Where Temple's bound loses for ¹A₁, ³A₁ and ³B₂ in CH₂⁶⁺ (isosceles triangle with apex angle 120°, R = 1.5 bohr)

Two electrons move in the continuum around fixed nuclei: H(1) and H(2) are each a distance R from C, at an angle of 120°, where R = 1.5. In atomic units Ĥ = h₁ + h₂ + 1/r₁₂, with h = −∇²/2 − 1/r_H(1) − 6/r_C − 1/r_H(2). Energies omit the nuclear repulsion, 2·6/1.5 + 1/2.598 ≈ 8.385. The point group is C2v, with H(1) at (0, 1.30, −0.56), C at (0, 0, 0.19) and H(2) at (0, −1.30, −0.56). In each of the sectors ¹A₁ (totally symmetric), ³A₁ and ³B₂ (transforming like y), the levels are E₀ ≤ E₁ ≤ …, with each multiplet counted once. How is a trial function's residual spread over kinetic energy, and what does weighting it gain?

Bounds are rounded outwards (lower ones and ρ down, upper ones up), and gaps and percentages come from the printed numbers. Gaps, w and w·m are rounded up, and shares of ‖r‖² down.

Certified lower bounds on the levels of h include −19.338 (1a₁), −6.058 (2a₁), −5.984 (1b₂), −5.613 (3a₁), −3.670 (2b₂), −3.551 (4a₁) and −3.001 (3b₂). Their sums bound the levels of Ĥ, as the repulsion is positive. Bazley's projection, 1/r₁₂ ≥ (Q r₁₂ Q)⁻¹ with Q spanned by the pairs of 45 orbitals, restores part of it:

sector | some low configurations without repulsion | Bazley's E₀ ≥ | Bazley's E₁ ≥
¹A₁ | (1a₁)² −38.676, 1a₁ 2a₁ −25.396, 1a₁ 3a₁ −24.951 | −35.316 | −24.125
³A₁ | 1a₁ 2a₁ −25.396, 1a₁ 3a₁ −24.951, 1a₁ 4a₁ −22.889 | −24.269 | −23.723
³B₂ | 1a₁ 1b₂ −25.322, 1a₁ 2b₂ −23.008, 1a₁ 3b₂ −22.339 | −24.091 | −22.237

For a normalized ψ of K symmetrized correlated Gaussians, λ = ⟨Ĥ⟩ is an upper bound and r = (Ĥ − λ)ψ is the residual. If λ < ρ ≤ E₁, then (Ĥ − E₀)(Ĥ − ρ) ≥ 0, which gives Temple's E₀ ≥ λ − ‖r‖²/(ρ − λ). Even with half its kinetic energy, h is certified to stay above −40. So with T the electrons' kinetic energy and any s > 0, Ĥ + c ≥ (T + s)/2 for c = 80 + s/2. Dividing the product by Ĥ + c discounts the residual's short wavelengths, and gives the weighted bound E₀ ≥ λ − μ(ρ + c)/(ρ − λ) for a certified μ ≥ 2⟨r|(T + s)⁻¹|r⟩. Both norms are rounded up far enough to cover the rounding of λ.

Both norms come from m(t) = ⟨r|exp(−tT)|r⟩, in which kinetic energies above about 1/t are damped: ‖r‖² = m(0), and μ must be at least 2∫exp(−st)m(t)dt over t > 0. That integrand is convex, so trapezoids overestimate it, and any μ ≥ Σ w·m will do. The weight w is exp(−st) times the lengths of the intervals beside t, with 2/s for the unbounded one. Each sector's first table has m for several bases, and that sum for the largest, all rounded up. Its second compares some smaller bases' gaps with their error, estimated by the height δ of their λ above the best one.

¹A₁ has ρ = −24.125, s = 20 and c = 90:

t | m, K = 4 | m, K = 16 | m, K = 64 | w | w·m
0 | 434 | 66.8 | 8.27 | 5.00×10⁻⁸ | 4.14×10⁻⁷
5×10⁻⁸ | not computed | not computed | 2.09 | 2.00×10⁻⁷ | 4.18×10⁻⁷
2×10⁻⁷ | not computed | not computed | 0.548 | 9.50×10⁻⁷ | 5.21×10⁻⁷
1×10⁻⁶ | not computed | not computed | 0.109 | 4.80×10⁻⁶ | 5.24×10⁻⁷
5×10⁻⁶ | not computed | 13.9 | 0.0230 | 1.90×10⁻⁵ | 4.37×10⁻⁷
2×10⁻⁵ | not computed | 4.69 | 0.00693 | 9.50×10⁻⁵ | 6.59×10⁻⁷
0.0001 | 180 | 1.37 | 0.00188 | 0.000480 | 9.03×10⁻⁷
0.0005 | 53.7 | 0.280 | 0.000401 | 0.00189 | 7.58×10⁻⁷
0.002 | 11.6 | 0.0573 | 9.51×10⁻⁵ | 0.00913 | 8.69×10⁻⁷
0.01 | 2.14 | 0.00964 | 1.67×10⁻⁵ | 0.0393 | 6.57×10⁻⁷
0.05 | 0.141 | 0.00152 | 2.03×10⁻⁶ | 0.0516 | 1.05×10⁻⁷

The sum is at most 6.27×10⁻⁶. With μ = 6.27×10⁻⁶ and λ = −35.0738973 the gap is 6.27×10⁻⁶·65.875/10.9488973 ≤ 0.0000378, against Temple's 8.27/10.9488973 ≤ 0.756. So E₀ ∈ [−35.0739351, −35.0738973].

K | λ | δ | ‖r‖² | μ | Temple gap/δ | weighted gap/δ
1 | −31.844 | 3.23 | 718 | 5.89 | 29 | 16
2 | −34.316 | 0.758 | 632 | 1.63 | 82 | 14
4 | −34.888 | 0.186 | 434 | 0.431 | 217 | 14
8 | −35.057 | 0.0169 | 146 | 0.0428 | 790 | 15
16 | −35.0727 | 0.00120 | 66.8 | 0.00322 | 5085 | 16

³A₁ has ρ = −23.723, s = 20 and c = 90:

t | m, K = 16 | m, K = 64 | m, K = 256 | w | w·m
0 | 78.5 | 14.3 | 6.78 | 2.00×10⁻⁷ | 1.36×10⁻⁶
2×10⁻⁷ | not computed | not computed | 0.772 | 1.00×10⁻⁶ | 7.72×10⁻⁷
1×10⁻⁶ | not computed | 2.25 | 0.0769 | 4.80×10⁻⁶ | 3.70×10⁻⁷
5×10⁻⁶ | not computed | 0.847 | 0.0202 | 1.90×10⁻⁵ | 3.84×10⁻⁷
2×10⁻⁵ | 17.3 | 0.324 | 0.00818 | 9.50×10⁻⁵ | 7.78×10⁻⁷
0.0001 | 6.10 | 0.0834 | 0.00260 | 0.000480 | 1.25×10⁻⁶
0.0005 | 2.24 | 0.0215 | 0.000717 | 0.00189 | 1.36×10⁻⁶
0.002 | 0.680 | 0.00615 | 0.000197 | 0.00913 | 1.80×10⁻⁶
0.01 | 0.123 | 0.00115 | 3.88×10⁻⁵ | 0.0393 | 1.53×10⁻⁶
0.05 | 0.0180 | 0.000172 | 5.46×10⁻⁶ | 0.0516 | 2.82×10⁻⁷

The sum is at most 9.89×10⁻⁶. With μ = 9.89×10⁻⁶ and λ = −24.25828 the gap is 9.89×10⁻⁶·66.277/0.53528 ≤ 0.00123, against Temple's 6.78/0.53528 ≤ 12.7. So E₀ ∈ [−24.25951, −24.25828].

K | λ | δ | ‖r‖² | μ | Temple gap/δ | weighted gap/δ
4 | −24.118 | 0.140 | 184 | 0.112 | 3327 | 134
8 | −24.195 | 0.0633 | 136 | 0.0713 | 4552 | 158
16 | −24.245 | 0.0133 | 78.5 | 0.0224 | 11307 | 214

³B₂ has ρ = −22.237, s = 20 and c = 90:

t | m, K = 8 | m, K = 32 | m, K = 128 | w | w·m
0 | 134 | 21.3 | 6.57 | 2.00×10⁻⁷ | 1.32×10⁻⁶
2×10⁻⁷ | not computed | not computed | 0.901 | 1.00×10⁻⁶ | 9.01×10⁻⁷
1×10⁻⁶ | not computed | not computed | 0.142 | 4.80×10⁻⁶ | 6.82×10⁻⁷
5×10⁻⁶ | not computed | 2.52 | 0.0322 | 1.90×10⁻⁵ | 6.12×10⁻⁷
2×10⁻⁵ | 59.4 | 1.17 | 0.0117 | 9.50×10⁻⁵ | 1.12×10⁻⁶
0.0001 | 19.7 | 0.353 | 0.00414 | 0.000480 | 1.99×10⁻⁶
0.0005 | 3.98 | 0.113 | 0.00158 | 0.00189 | 2.99×10⁻⁶
0.002 | 1.31 | 0.0361 | 0.000588 | 0.00913 | 5.37×10⁻⁶
0.01 | 0.433 | 0.00634 | 0.000118 | 0.0393 | 4.64×10⁻⁶
0.05 | 0.0812 | 0.00103 | 1.50×10⁻⁵ | 0.0516 | 7.74×10⁻⁷

The sum is at most 2.04×10⁻⁵. With μ = 2.04×10⁻⁵ and λ = −24.077404 the gap is 2.04×10⁻⁵·67.763/1.840404 ≤ 0.000752, against Temple's 6.57/1.840404 ≤ 3.57. So E₀ ∈ [−24.078156, −24.077404].

K | λ | δ | ‖r‖² | μ | Temple gap/δ | weighted gap/δ
2 | −23.298 | 0.779 | 367 | 1.26 | 444 | 103
4 | −23.867 | 0.210 | 265 | 0.361 | 774 | 71
8 | −24.031 | 0.0464 | 134 | 0.0586 | 1610 | 48

At most 2.72 m(t) of ‖r‖² can lie at kinetic energies T < 1/t, so the rest lies higher. That share is shown for the largest basis, using a lower bound on its ‖r‖². The table also gives the factors by which the error and the two norms fall as K grows, and the enclosure's width relative to the ionization energy (the ion's ground energy, from a separate trial function, less this level's upper bound: −19.334 + 35.073 = 15.739 for ¹A₁, −19.334 + 24.258 = 4.924 for ³A₁, −19.334 + 24.077 = 4.743 for ³B₂).

sector | share of ‖r‖² | K | δ falls by | μ by | ‖r‖² by | width | seconds for the largest basis
¹A₁ | 1 − 2.72·0.548/8.26 ≥ 81% at T > 5000000 | 4 → 16 | 155 | 134 | 6.5 | 0.00024% | 8.1
³A₁ | 1 − 2.72·0.0769/6.76 ≥ 96% at T > 1000000 | 4 → 16 | 11 | 5.0 | 2.3 | 0.025% | 79
³B₂ | 1 − 2.72·0.142/6.55 ≥ 94% at T > 1000000 | 2 → 8 | 17 | 22 | 2.7 | 0.016% | 24